Weighted clusters for the transverse-field Ising antiferromagnet on the breathing pyrochlore lattice, J = (0.2, 1), h = 1.5

Spins 1/2 with Pauli matrices X, Y, Z sit on the infinite breathing pyrochlore lattice. Its 3D cell has four sites (A1 to A4), and A2(0,0,1) is A2 shifted by (0,0,1) cells. Each cell's twelve bonds form two symmetry classes:
class 1, J₁ = 0.2: A1–A2, A1–A3, A1–A4, A2–A3, A2–A4, A3–A4 (making tetrahedra)
class 2, J₂ = 1: A1–A2(0,0,1), A1–A3(0,−1,0), A1–A4(−1,0,0), A2–A3(0,−1,−1), A2–A4(−1,0,−1), A3–A4(−1,1,0) (making tetrahedra)
H = Σ J ZᵢZⱼ − h Σ Xᵢ counts each bond once, with h = 1.5. Bound the ground-state energy per site, e.

Bounds are rounded outwards (lower ones down, upper ones up), and a tiny safety margin can shift even round values. Gaps and percentages come from the printed numbers.

Let z₁, z₂ be the means of ⟨ZZ⟩ over each class and x that of ⟨X⟩ over the sites. Then e = 0.3 z₁ + 1.5 z₂ − 1.5 x. A site's X term anticommutes with its half of its bonds, of norm 1.8. Their squares add, so e ≥ −√(1.5² + 1.8²) ≥ −2.3431.

Any state bounds e from above. These repeat a unit along the given cell vectors, perhaps with commuting or disjoint gates on top, so that interval arithmetic can evaluate them on the infinite lattice.
optimized unit | repeated by | e ≤
four unentangled spins | (1,0,0) (0,1,0) (0,0,1) | −1.5 + 10⁻⁶
four spins with 12 commuting gates exp(−iθSᶻSᶻ), one a bond, in local axes | (1,0,0) (0,1,0) (0,0,1) | −1.6544
one 8-site cluster | (1,0,0) (1,−1,1) (0,1,1) | −1.6491
one 8-site cluster joined by two 4-site gates | (1,0,0) (0,1,2) (0,1,0) | −1.6562

For Anderson's cluster bound, spread one cell's total couplings, 1.2 for z₁, 6 for z₂ and −6 for x, over the matching terms in a cluster, to make an operator W. Averaged over its symmetry copies, ⟨W⟩ = 4e in the ground state, so e ≥ λ/4 for its lowest eigenvalue λ. The weights can be tuned, and other terms added with weights that cancel over equivalent places, since neither changes that average. These are six of 45 clusters tried with tuned weights, each the best trade-off of bound and simplicity in its size range, except III, picked as a weaker contrast:
I, A1 with four of its six neighbours: A1, A2(0,0,1), A3(0,−1,0), A4(−1,0,0), A2
II, A1 with its six neighbours: A1, A2, A3, A4, A2(0,0,1), A3(0,−1,0), A4(−1,0,0)
III, a class-2 bond with four of its eight neighbours and two further sites: A1, A2(0,0,1), A3(0,−1,0), A4(−1,0,0), A2, A1(0,0,1), A3(−1,0,0), A4(0,−1,0)
IV, A1 with its six neighbours and two further sites: A1, A2, A3, A4, A2(0,0,1), A3(0,−1,0), A4(−1,0,0), A3(0,0,1), A4(0,0,1)
V, a class-2 bond with its eight neighbours: A1, A2(0,0,1), A3(0,−1,0), A4(−1,0,0), A2, A1(0,0,1), A3, A4, A3(0,0,1), A4(0,0,1)
VI, A1 with three of its six neighbours and nine further sites: A1, A2(0,0,1), A3(0,−1,0), A4(−1,0,0), A1(−1,0,0), A1(0,−1,0), A1(0,0,1), A2(−1,0,0), A2(0,−1,0), A3(−1,0,0), A3(0,0,1), A4(0,−1,0), A4(0,0,1)

The table has certified lower bounds on e, with the number of free weights in brackets. The gap is from a row's best bound to the best trial state's energy, relative to that energy's magnitude, 1.6562.
cluster | sites | bonds by class | equal weights | tuned weights | added pair terms | added three-site terms | gap | seconds
I | 5 | 1+6 | −1.7439 | −1.7086 (6) | −1.6906 (12) | −1.6906 (26) | 2.1% | 0.1
II | 7 | 6+6 | −1.7160 | −1.6656 (4) | −1.6603 (8) | −1.6603 (18) | 0.25% | 0.4
III | 8 | 4+6 | −1.7480 | −1.6861 (2) | −1.6861 (4) | −1.6861 (6) | 1.8% | 0.5
IV | 9 | 9+6 | −1.7405 | −1.6640 (13) | −1.6603 (47) | −1.6603 (229) | 0.25% | 28
V | 10 | 12+6 | −1.7492 | −1.6618 (8) | −1.6591 (27) | −1.6591 (111) | 0.18% | 19
VI | 13 | 18+6 | −1.7759 | −1.6603 (7) | −1.6594 (30)* | not run | 0.19% | 76
A * marks a search that stopped early. On V, tuned weights close 94% of the gap from −1.7492, added pair terms 2.9% and added three-site terms none. The 7 sites of II beat the 8 of III by 0.0258.

Number the sites of II from 1 to 7. Each row's terms share its weight evenly.
for | terms | equal weight | mean in a ground state of that W | tuned weight
z₁ | 1–2, 1–3, 1–4 | 0.6 | −0.092 | 1.066
z₁ | 2–3, 2–4, 3–4 | 0.6 | −0.083 | 0.134
z₂ | 1–5, 1–6, 1–7 | 3 | −0.202 | 4.024
z₂ | 5–6, 5–7, 6–7 | 3 | −0.200 | 1.976
x | 1 | −6/7 | 0.870 | −4.157
x | 2, 3, 4 | −18/7 | 0.986 | 0
x | 5, 6, 7 | −18/7 | 0.883 | −1.843
Equal weights let x be 0.870 on site 1 but 0.986 on the equivalent site 2. Tuning gives these two terms the weights −4.2 and 0, and both means become 0.929 in a mixture of the tuned W's lowest states. With these rounded weights, interval Cholesky factorization proves W ≥ −6.6626, so e ≥ −1.6657. The table's −1.6656 comes from a separate certificate, with the weights tuned to seven decimals.

That optimum still tells apart operators that the lattice makes equivalent. Added terms equalize the set below, the best of up to four tried, using one of the four further free weights.
added terms | mean beforehand | weight
Y₁Y₅, Y₁Y₆, Y₁Y₇ | 0.219 | −1.26
Y₅Y₆, Y₅Y₇, Y₆Y₇ | 0.251 | 1.26
The seven earlier weights are now 1.1, 0.1, 2.93, 3.07, −4.4, 0, −1.6. With this rounding, W ≥ −6.6427, so e ≥ −1.6607, a gain of 0.005. The table's −1.6603 comes from a separate certificate, with all eight free weights tuned to seven decimals.

The best lower bound is the table's entry for V with added pair terms, whose certificate isn't printed. So −1.6591 ≤ e ≤ −1.6562, which is 0.1562 to 0.1591 below the unentangled state's −1.5. Diagonalizing 16 sites with periods (1,1,1) (1,−1,1) (1,−1,−1) gives an uncertified −1.6590.
uncertified mean | optimum of cluster V | best trial state | difference × coefficient in e
z₁ | −0.0661 | −0.0503 | 0.0047
z₂ | −0.1597 | −0.1575 | 0.0033
x | 0.9331 | 0.9365 | −0.0051
The last column adds up to 0.0029, which is cluster V's gap.

Retuning cluster V, without added terms, at other values of h gives these bounds, beside its uncertified means:
h | e ≥ | z₁ | z₂ | x
0 | −0.6001 | −0.33 | −0.33 | 0.00
0.5 | −0.7951 | −0.19 | −0.25 | 0.72
1 | −1.2064 | −0.12 | −0.19 | 0.88
2 | −2.1336 | −0.06 | −0.14 | 0.95
2.5 | −2.6140 | −0.05 | −0.12 | 0.97
3.5 | −3.5882 | −0.03 | −0.10 | 0.98
Used as a trial state at another h, the original ground state has energy e + (−x)(h − 1.5), which can't be below that row's bound. Since e ≤ −1.6562, h = 2 gives x ≤ (−2.1336 + 1.6562)/(−0.5) ≤ 0.955 and h = 1 gives x ≥ (−1.2064 + 1.6562)/0.5 ≥ 0.899.